Temple and Lehmann bounds for a rounded cone in the s wave

In the continuum in three dimensions, H = −∇² + V(r) (ħ = 1, mass ½), with V(r) = 100√(1 + r²). Bound the lowest level E with ℓ = 0, using N-term polynomials in r times r e^(−3.5r) or in r² times r e^(−3.5r²) as reduced radial functions. Errors are relative to the kinetic energy.

Bounds are rounded outwards (lower ones down, upper ones up), and Temple's parameter ρ is rounded down. Errors and the gap come from the printed numbers; errors marked "under" are worst cases, rounded up.

Temple's bound, E ≥ ⟨H⟩ − σ²/(ρ − ⟨H⟩) with σ² = ⟨H²⟩ − ⟨H⟩², follows from (H − E)(H − ρ) ≥ 0. It needs a ρ above ⟨H⟩ and no higher than the rest of this sector's spectrum. Interval arithmetic shows V ≥ 288.004 − 188.145936 sech²(0.51r). That Pöschl–Teller potential, a constant plus α²s(s − 1)/sinh²(αr) − α²b(b + 1) sech²(αr) with α = 0.51, s = 1 and b = 26.4, adds −α²(b − s − 2n)² to that constant for n nodes. It therefore has its second level at 288.004 − (0.51·23.4)² ≈ 145.58, so take ρ = 145. For reference, node counting gives 120.38908171 < E < 120.38908172, with a kinetic energy near 9.83. The tables give the N-term Ritz upper bound, that state's variance and Temple bound, and Lehmann's lower bound. Brackets give errors from the middle of the node count's interval.

For u = r e^(−3.5r), Hu/u = 7/r − 12.25 + 100√(1 + r²). ⟨1/r⟩ = 7/2 = 3.5 and ⟨√(1 + r²)⟩ ≈ 1.10941, so ⟨H⟩ ≈ 123.191. The square is 49/r² − 171.5/r + 10150.0625 + 10000r² + 1400√(1 + r²)/r − 2450√(1 + r²), so ⟨H²⟩ ≈ 1200.5 − 600.3 + 10150.1 + 2449.0 + 5177.1 − 2718.1 ≈ 15658.3 and σ² ≈ 482.3. Temple subtracts 482.3/21.81 ≈ 22.11.
With u normalized and ru added, the matrices of 1, H and H² are S ≈ [[1, 0.428571], [0.428571, 0.244898]], H ≈ [[123.191, 52.1459], [52.1459, 31.7105]] and G ≈ [[15658.3, 6283.28], [6283.28, 4200.02]]. From the unrounded entries, Ritz's equation is λ² − 280.6600λ + 19391.86 ≈ 0. Lehmann's bound, the best Temple bound in the span, is the root below ρ of det(G − ρH − λ(H − ρS)), here λ² − 497.5161λ + 44259.29 ≈ 0.
N | Ritz | its σ² | its Temple bound | Lehmann
1 | 123.20 (29%) | 482 | 101.0 (197%) | 101.0 (197%)
2 | 123.00 (27%) | 339 | 107.5 (131%) | 116.01 (45%)
3 | 120.89 (5.1%) | 39.2 | 119.26 (11%) | 119.76 (6.4%)
4 | 120.54 (1.5%) | 66.3 | 117.82 (26%) | 119.85 (5.5%)
6 | 120.434 (0.46%) | 8.56 | 120.08 (3.1%) | 120.317 (0.73%)
8 | 120.3947 (0.057%) | 5.47 | 120.17 (2.2%) | 120.353 (0.37%)
At N = 8 (0.7 s), the Ritz state's innermost 1% of probability carries 85% of σ², and its outermost 1% carries 3%.

For u = r e^(−3.5r²), Hu/u = 21 − 49r² + 100√(1 + r²). ⟨r²⟩ = 3/14 ≈ 0.214285714 and ⟨√(1 + r²)⟩ ≈ 1.09932903, so ⟨H⟩ ≈ 120.432903. The square is 10441 + 7942r² + 2401r⁴ + 4200√(1 + r²) − 9800r²√(1 + r²), so ⟨H²⟩ ≈ 10441.000 + 1701.857 + 183.750 + 4617.182 − 2438.554 ≈ 14505.235 and σ² ≈ 1.151. Temple subtracts 1.151/24.57 ≈ 0.04685.
Adding r²u gives S ≈ [[1, 0.214286], [0.214286, 0.0765306]], H ≈ [[120.433, 25.6332], [25.6332, 9.92736]] and G ≈ [[14505.2, 3062.13], [3062.13, 1299.84]]. From the unrounded entries, Ritz's equation is λ² − 266.511286λ + 17591.6565 ≈ 0. Lehmann's is λ² − 275.012206λ + 18614.8324 ≈ 0.
N | Ritz | its σ² | its Temple bound | Lehmann
1 | 120.43291 (0.45%) | 1.151 | 120.3860 (0.031%) | 120.3860 (0.031%)
2 | 120.3945 (0.055%) | 0.267 | 120.3836 (0.056%) | 120.3860 (0.031%)
3 | 120.3891075 (0.00026%) | 0.00182 | 120.389033 (0.00050%) | 120.389041 (0.00041%)
4 | 120.3890875 (0.000059%) | 0.000551 | 120.389065 (0.00017%) | 120.389065 (0.00017%)
6 | 120.3890817307 (under 3×10⁻⁷%) | 1.94×10⁻⁶ | 120.389081651 (6.5×10⁻⁷%) | 120.389081653 (6.3×10⁻⁷%)
At N = 6 (0.6 s), the Ritz state's innermost 1% of probability carries 4% of σ², and its outermost 1% carries 53%.

With ρ = 145, the tables give at best 120.389081653 ≤ E ≤ 120.3890817307, a gap of 7.9×10⁻⁷%.